When does a star of 2 + 10 + 10 relativistic bosons with masses 1, 2 and 3 collapse?

In the 3D continuum, H = Σ √(pᵢ² + mᵢ²) − GΣ mᵢmⱼ/rᵢⱼ, with ħ = c = 1. The bosons are 2 of mass 1 (A), 10 of mass 2 (B) and 10 of mass 3 (C). Bound G*, the coupling beyond which H has no lower bound.

Final and intermediate bounds are rounded outwards (lower ones down, upper ones up), with each t rounded up. Gaps come from the printed bounds.

1. Sharing out the pairs. By Kato's inequality, √(p² + m²) ≥ |p| ≥ 2/(πr) about any point. Split each pair's attraction between its two ends, and call a particle's total its load. Then H ≥ 0 if G times every load is at most 2/π. In units of G, the strengths total 1 for AA, 180 for BB, 405 for CC, 40 for AB, 60 for AC and 600 for BC.
Split evenly, each A carries (1 + 0.5·40 + 0.5·60)/2 = 25.5, B carries (180 + 0.5·40 + 0.5·600)/10 = 50 and C carries (405 + 0.5·60 + 0.5·600)/10 = 73.5. So G* ≥ 2/(π·73.5) ≥ 0.00866.
If A takes all of AB, A takes all of AC and B takes 0.69 of BC, each A carries (1 + 40 + 60)/2 = 50.5, B carries (180 + 0.69·600)/10 = 59.4 and C carries (405 + 0.31·600)/10 = 59.1. So G* ≥ 2/(π·59.4) ≥ 0.01071.

2. A collapsing state. √(p² + m²) ≤ |p| + m, and e^(−ar) has ⟨|p|⟩ = 8a/(3π). Clouds from e^(−ar) and e^(−br) have ⟨1/r₁₂⟩ = ab(a² + 3ab + b²)/(a + b)³, which is 5a/8 at a = b. Put A in e^(−λr), B in e^(−3λr) and C in e^(−4λr). The kinetic energy is at most the rest mass plus 576λ/(3π). The attraction is Gλ times 5·1/8 + 180·5·3/8 + 405·5·4/8 + 40·3·(1² + 3·3 + 3²)/4³ + 60·4·(1² + 3·4 + 4²)/5³ + 600·3·4·(3² + 3·3·4 + 4²)/7³ ≥ 2722.3. If that wins, ⟨H⟩ → −∞ as λ grows, so G* ≤ 576/(3π·2722.3) ≤ 0.02245.

Result: 0.01071 ≤ G* ≤ 0.02245. Relative to the upper bound, 0.02245, the gaps are 61.4% (even split) and 52.3% (tuned split).

Below collapse, use √(p² + m²) ≥ t|p| + m√(1 − t²) with t ≥ πG·load/2, so that t|p| cancels each load. From above, ⟨√(p² + m²)⟩ ≤ √(⟨p²⟩ + m²). At G = 0.008, t = 0.635, 0.747, 0.743 puts the lowest energy above 2·√(1 − 0.635²) + 20·√(1 − 0.747²) + 30·√(1 − 0.743²) ≥ 34.92. Step 2's state at λ = 0.23 puts it below 2·√(0.23² + 1²) + 10·√(0.69² + 2²) + 10·√(0.92² + 3²) − 0.008·0.23·2722.3 ≤ 49.58, against the rest mass 52.

Second case. The bosons are 2 of mass 1 (A), 10 of mass 2 (B) and 10 of mass 10 (C).

1. Sharing out the pairs. In units of G, the strengths total 1 for AA, 180 for BB, 4500 for CC, 40 for AB, 200 for AC and 2000 for BC.
Split evenly, each A carries (1 + 0.5·40 + 0.5·200)/2 = 60.5, B carries (180 + 0.5·40 + 0.5·2000)/10 = 120 and C carries (4500 + 0.5·200 + 0.5·2000)/10 = 560. So G* ≥ 2/(π·560) ≥ 0.001136.
If A takes none of AB, A takes all of AC and B takes all of BC, each A carries (1 + 200)/2 = 100.5, B carries (180 + 40 + 2000)/10 = 222 and C carries (4500)/10 = 450. So G* ≥ 2/(π·450) ≥ 0.001414.

2. A collapsing state. Put A in a state so wide that only its rest mass counts, B in a state so wide that only its rest mass counts and C in e^(−λr). The kinetic energy is at most the rest mass plus 80λ/(3π). The attraction is Gλ times 4500·5·1/8 = 2812.5. If that wins, ⟨H⟩ → −∞ as λ grows, so G* ≤ 80/(3π·2812.5) ≤ 0.003019.

Result: 0.001414 ≤ G* ≤ 0.003019. Relative to the upper bound, 0.003019, the gaps are 62.4% (even split) and 53.2% (tuned split).

At G = 0.001, t = 0.158, 0.349, 0.707 puts the lowest energy above 2·√(1 − 0.158²) + 20·√(1 − 0.349²) + 100·√(1 − 0.707²) ≥ 91.43. Step 2's state at λ = 2.9 puts it below 2 + 10·2 + 10·√(2.9² + 10²) − 0.001·2.9·2812.5 ≤ 117.97, against the rest mass 122.

Third case. The bosons are 2 of mass 1 (A), 10 of mass 3 (B) and 10 of mass 4 (C).

1. Sharing out the pairs. In units of G, the strengths total 1 for AA, 405 for BB, 720 for CC, 60 for AB, 80 for AC and 1200 for BC.
Split evenly, each A carries (1 + 0.5·60 + 0.5·80)/2 = 35.5, B carries (405 + 0.5·60 + 0.5·1200)/10 = 103.5 and C carries (720 + 0.5·80 + 0.5·1200)/10 = 136. So G* ≥ 2/(π·136) ≥ 0.004681.
If A takes all of AB, A takes all of AC and B takes 0.63 of BC, each A carries (1 + 60 + 80)/2 = 70.5, B carries (405 + 0.63·1200)/10 = 116.1 and C carries (720 + 0.37·1200)/10 = 116.4. So G* ≥ 2/(π·116.4) ≥ 0.005469.

2. A collapsing state. Put A in a state so wide that only its rest mass counts, B in e^(−4λr) and C in e^(−5λr). The kinetic energy is at most the rest mass plus 720λ/(3π). The attraction is Gλ times 405·5·4/8 + 720·5·5/8 + 1200·4·5·(4² + 3·4·5 + 5²)/9³ ≥ 6587.6. If that wins, ⟨H⟩ → −∞ as λ grows, so G* ≤ 720/(3π·6587.6) ≤ 0.011597.

Result: 0.005469 ≤ G* ≤ 0.011597. Relative to the upper bound, 0.011597, the gaps are 59.6% (even split) and 52.8% (tuned split).

At G = 0.004, t = 0.443, 0.730, 0.732 puts the lowest energy above 2·√(1 − 0.443²) + 30·√(1 − 0.730²) + 40·√(1 − 0.732²) ≥ 49.54. Step 2's state at λ = 0.24 puts it below 2 + 10·√(0.96² + 3²) + 10·√(1.2² + 4²) − 0.004·0.24·6587.6 ≤ 68.94, against the rest mass 72.